Four electrons in a tilted box with a barrier, in one dimension

Four electrons (ħ = m = 1) move in the continuum between hard walls at x = ±3, in the potential v(x) = 0.5x + χ[−0.5, 0.5], where χ is 1 on its interval and 0 elsewhere. They have the softened Coulomb repulsion w(r) = 2/√(r² + 1). E is the lowest singlet, and E′ the lowest triplet.

Bounds, including those on w, one-electron levels and Onsager's cost, are rounded outwards (lower ones down, upper ones up). Tabulated gaps and the percentage recovered come from the printed numbers.

The lowest one-electron levels are:
orbital | free wavenumber | energy to first order in v | certified at least
1 | (1/6)π | 0.137 + 0.326 | −0.273
2 | (1/3)π | 0.548 + 0.029 | 0.908
3 | (1/2)π | 1.234 + 0.273 | 1.397
4 | (2/3)π | 2.193 + 0.098 | 2.489
5 | (5/6)π | 3.427 + 0.198 | 3.646
Dropping w gives E ≥ −2 × 0.273 + 2 × 0.908 = 1.270, and w ≥ w(6) ≥ 0.328 for each of six pairs raises that to 3.238.

Onsager: w is positive definite, so the four electrons with countercharges 0.8, 1.3, 1 and 0.8 at −2.25, −1.5, 0.75 and 1.75 have energy ≥ 0, self-terms included. In place of their repulsion, v gains 0.8w(|x + 2.25|) + 1.3w(|x + 1.5|) + w(|x − 0.75|) + 0.8w(|x − 1.75|), at a cost of ½(4 + 0.8² + 1.3² + 1² + 0.8²)w(0) + 1.04w(0.75) + 0.8w(1) + 1.3w(2.25) + 0.8w(3) + 1.04w(3.25) + 0.64w(4) ≤ 13.250. The new levels give E ≥ 2 × 4.602 + 2 × 5.393 − 13.250 = 6.740, recovering 86% of w's effect (about 6.34).

A preliminary trial state gives E ≤ 7.62. Bazley's inequality w ≥ P[P(w + c)⁻¹P]⁻¹P − c holds for any projection P and shift c > 0. If P keeps the orbital products with energy under the cutoff 7.62 + 6c, all others stay at or above 7.62, and a finite matrix gives the bound. Projected singly, the pairs in the orbitals (1,1,2,2), even or odd under exchange, would trade means for harmonic means:
pair | number | ⟨w⟩ | 1/⟨1/(w + 0.1)⟩ − 0.1
(1,1) even | 1 | 1.658 | 1.588
(1,2) odd | 3 | 1.085 − 0.109 ≈ 0.976 | 0.875
(1,2) even | 1 | 1.085 + 0.109 ≈ 1.194 | 0.994
(2,2) even | 1 | 1.298 | 1.102
First order is about 1.270 + 1.658 + 3 × 0.976 + 1.194 + 1.298 ≈ 8.348. The cutoff 8.22 keeps 45 singlets and gives 7.604. The best trial state's main configurations in the first eight orbitals have these uncertified weights.
orbitals | energy | in that matrix's lowest state | in the best trial state
(1,1,2,2) | −2 × 0.273 + 2 × 0.908 = 1.270 | 0.5353 | 0.5353
(1,1,2,3) | −2 × 0.273 + 0.908 + 1.397 = 1.759 | 0.3486 | 0.3489
(1,1,2,4) | −2 × 0.273 + 0.908 + 2.489 = 2.851 | 0.0522 | 0.0519
(1,2,2,3) | −0.273 + 2 × 0.908 + 1.397 = 2.940 | 0.0240 | 0.0232
(1,1,3,3) | −2 × 0.273 + 2 × 1.397 = 2.248 | 0.0204 | 0.0205
(1,2,3,3) | −0.273 + 0.908 + 2 × 1.397 = 3.429 | 0.0059 | 0.0058
(1,1,2,5) | −2 × 0.273 + 0.908 + 3.646 = 4.008 | 0.0034 | 0.0035
all others | – | 0.0102 | 0.0109

Rayleigh–Ritz gives upper bounds, and gaps are relative to w's effect, 6.34.
c | cutoff | states | lower | upper | gap | time
0.1 | 8.22 | 45 | 7.6045 | 7.6144 | 0.16% | 40 ms
0.7 | 11.82 | 114 | 7.6107 | 7.6123 | 0.025% | 50 ms
2 | 19.62 | 353 | 7.61182 | 7.61197 | 0.0024% | 0.11 s
5 | 37.62 | 1498 | 7.611909 | 7.611937 | 0.00044% | 1.3 s
At the fixed cutoff 19.62, c = 0.1 gives 7.61166, c = 1 gives 7.61177, c = 2 gives 7.61182 and c = 2.2 gives only the omitted states' 19.62 − 6 × 2.2 = 6.42. Altogether 7.611909 ≤ E ≤ 7.611937. Even without w, the enclosures of the orbital energies would leave a gap of 3.6×10⁻⁵.

The same method encloses the other states.
state | bound without w | main orbitals and weight | lower | upper | minus E
lowest triplet | 1.759 | (1,1,2,3), 79% | 8.145794 | 8.145862 | [0.533857, 0.533953]
lowest quintet | 4.521 | (1,2,3,4), 94% | 10.155688 | 10.155723 | [2.543751, 2.543814]
The ratio of the quintet's excitation energy to the triplet's lies in [4.76399, 4.76498].

Other repulsions give:
w | E | E′ − E
0.2/√(r² + 1) | [1.96603, 1.96607] | [0.46140, 0.46148]
0.5/√(r² + 1) | [2.96598, 2.96603] | [0.44886, 0.44896]
1/√(r² + 1) | [4.56311, 4.56316] | [0.46589, 0.46600]
3/√(r² + 1) | [10.54796, 10.54811] | [0.57724, 0.57759]